Bound states of a network with nine attractive vertices and one lead

The wires are CE, JL of length 1; AB, BM, EF, HJ, KM of length 2; AC, AD, BD, DI, EG, EH, GI, JK of length 3. A half-infinite lead starts at K. A continuous ψ has the energy ∫ψ′² + Σαψ(vertex)², with α = −1 at A, C, D, E, G, I and J; α = −1/2 at H and M; α = 0 at B, F, K and L. Count the levels λ = −κ² below the continuum, and bound them.

Bounds on λ and κ are rounded outwards (lower ones down, upper ones up), and for the supersolution κ coth κℓ is rounded down and κ/sinh κℓ up. Percentages and factors come from the printed bounds, and are rounded up.

For given vertex values, named after the vertices, the least energy is approached with ψ linear on the wires and nearly constant on the leads:

A²/6 + 4B²/3 + C²/3 + 7E²/6 + F²/2 − G²/3 + H²/3 − I²/3 + 5J²/6 + 5K²/6 + L² + M²/2 − AB − 2AC/3 − 2AD/3 − 2BD/3 − BM − 2CE − 2DI/3 − EF − 2EG/3 − 2EH/3 − 2GI/3 − HJ − 2JK/3 − 2JL − KM
= (1/2)(F − E)² + (L − J)² + (1/3)(C − A − 3E)² − (1/3)(G + E + I)² + (1/3)(H − E − 3J/2)² − (11/12)(J + 6E/11 + 4K/11)² + (21/22)(K + 4E/21 − 11M/21)² + (5/21)(M − 21B/10 + 2E/5)² − (1/6)(A + 3B + 2D + 6E)² + (107/60)(B + 40D/107 + 192E/107)² + (134/321)(D + 129E/67 − 107I/134)² − (688/201)(E − 49I/172)² + (1/86)I².

With four negative squares, there are exactly four negative levels.

Cutting every wire at its midpoint lowers all levels, and forcing ψ = 0 at a vertex's neighbours raises the lowest. Either way, each attractive vertex is left at the centre of a star, whose κ solves one equation.

vertex | cut star | pinned star
A | κ[tanh(κ) + 2 tanh(3κ/2)] = 1, κ ≤ 0.544 | unbound: Σ1/ℓ = 7/6 ≥ 1
C | κ[tanh(κ/2) + tanh(3κ/2)] = 1, κ ≤ 0.816 | unbound: Σ1/ℓ = 4/3 ≥ 1
D | κ[3 tanh(3κ/2)] = 1, κ ≤ 0.515 | unbound: Σ1/ℓ = 1 ≥ 1
E | κ[tanh(κ/2) + tanh(κ) + 2 tanh(3κ/2)] = 1, κ ≤ 0.504 | unbound: Σ1/ℓ = 13/6 ≥ 1
G, I | κ[2 tanh(3κ/2)] = 1, κ ≤ 0.661 | κ[2 coth(3κ)] = 1, κ ≥ 0.429
H | κ[tanh(κ) + tanh(3κ/2)] = 1/2, κ ≤ 0.475 | unbound: Σ1/ℓ = 5/6 ≥ 1/2
J | κ[tanh(κ/2) + tanh(κ) + tanh(3κ/2)] = 1, κ ≤ 0.627 | unbound: Σ1/ℓ = 11/6 ≥ 1
M | κ[2 tanh(κ)] = 1/2, κ ≤ 0.522 | unbound: Σ1/ℓ = 1 ≥ 1/2

So −0.666 ≤ λ₁ ≤ −0.184.

For given vertex values, the least energy plus κ²∫ψ² is a quadratic form. Its matrix Q has the diagonal α + κ×(leads) + Σκ coth κℓ and the off-diagonals −κ/sinh κℓ. At κ = 0.61, (κ coth κℓ, κ/sinh κℓ) is (1.121, 0.941) for ℓ = 1; (0.726, 0.395) for ℓ = 2; (0.642, 0.201) for ℓ = 3. Rounded down and applied to (5, 2, 13, 6, 9, 5, 20, 4, 19, 4, 1, 4, 2), Q gives

A: 1.010×5 − 0.395×2 − 0.201×(13 + 6) = 0.441
B: 2.094×2 − 0.395×(5 + 2) − 0.201×6 = 0.217
C: 0.763×13 − 0.201×5 − 0.941×9 = 0.445
D: 0.926×6 − 0.201×(5 + 2 + 19) = 0.33
E: 2.131×9 − 0.941×13 − 0.395×5 − 0.201×(20 + 4) = 0.147
F: 0.726×5 − 0.395×9 = 0.075
G: 0.284×20 − 0.201×(9 + 19) = 0.052
H: 0.868×4 − 0.201×9 − 0.395×4 = 0.083
I: 0.284×19 − 0.201×(6 + 20) = 0.17
J: 1.489×4 − 0.395×4 − 0.201×1 − 0.941×4 = 0.411
K: 1.978×1 − 0.201×4 − 0.395×2 = 0.384
L: 1.121×4 − 0.941×4 = 0.72
M: 0.952×2 − 0.395×(2 + 1) = 0.719

Such a positive vector with no negative row (a supersolution) makes Q positive semidefinite, so λ₁ ≥ −0.3721. In general Q has one negative pivot for each level below −κ². Take the pivots from A to M.

At κ = 0.603 they are 0.994, 1.92, 0.710, 0.821, 0.857, 0.538, 0.208, 0.773, 0.0063, 1.07, 1.92, 0.269, 0.526, and at 0.602 the negative one is J's −3.3, so −0.3637 ≤ λ₁ ≤ −0.3624.
At κ = 0.516 they are 0.796, 1.67, 0.577, 0.540, 0.252, −0.037, 3.94, 0.856, 0.077, 0.901, 1.69, 0.036, 0.313, and at 0.515 the negative ones are F's −0.063 and M's −2.9, so −0.2663 ≤ λ₂ ≤ −0.2652.
At κ = 0.441 they are 0.640, 1.45, 0.452, 0.249, −0.793, 0.868, 0.075, 0.645, −0.636, 0.928, 1.50, 0.0073, 0.210, and at 0.44 the negative ones are E's −0.82, I's −0.66 and M's −0.11, so −0.19449 ≤ λ₃ ≤ −0.19360.
At κ = 0.404 they are 0.569, 1.34, 0.382, 0.058, −5.16, 0.644, −0.022, 0.607, 0.778, 0.807, 1.40, −0.191, 0.0094, and at 0.403 the negative ones are E's −5.8, G's −0.025, L's −0.20 and M's −0.038, so −0.16322 ≤ λ₄ ≤ −0.16240.

Against those upper bounds, κ² of the deepest cut stars overstates the binding energies by at most 84%, 65%, a factor of 2.3 and a factor of 2.5, and the supersolution, with κ set just above the numerical ground state's, overstates the first by at most 2.7%.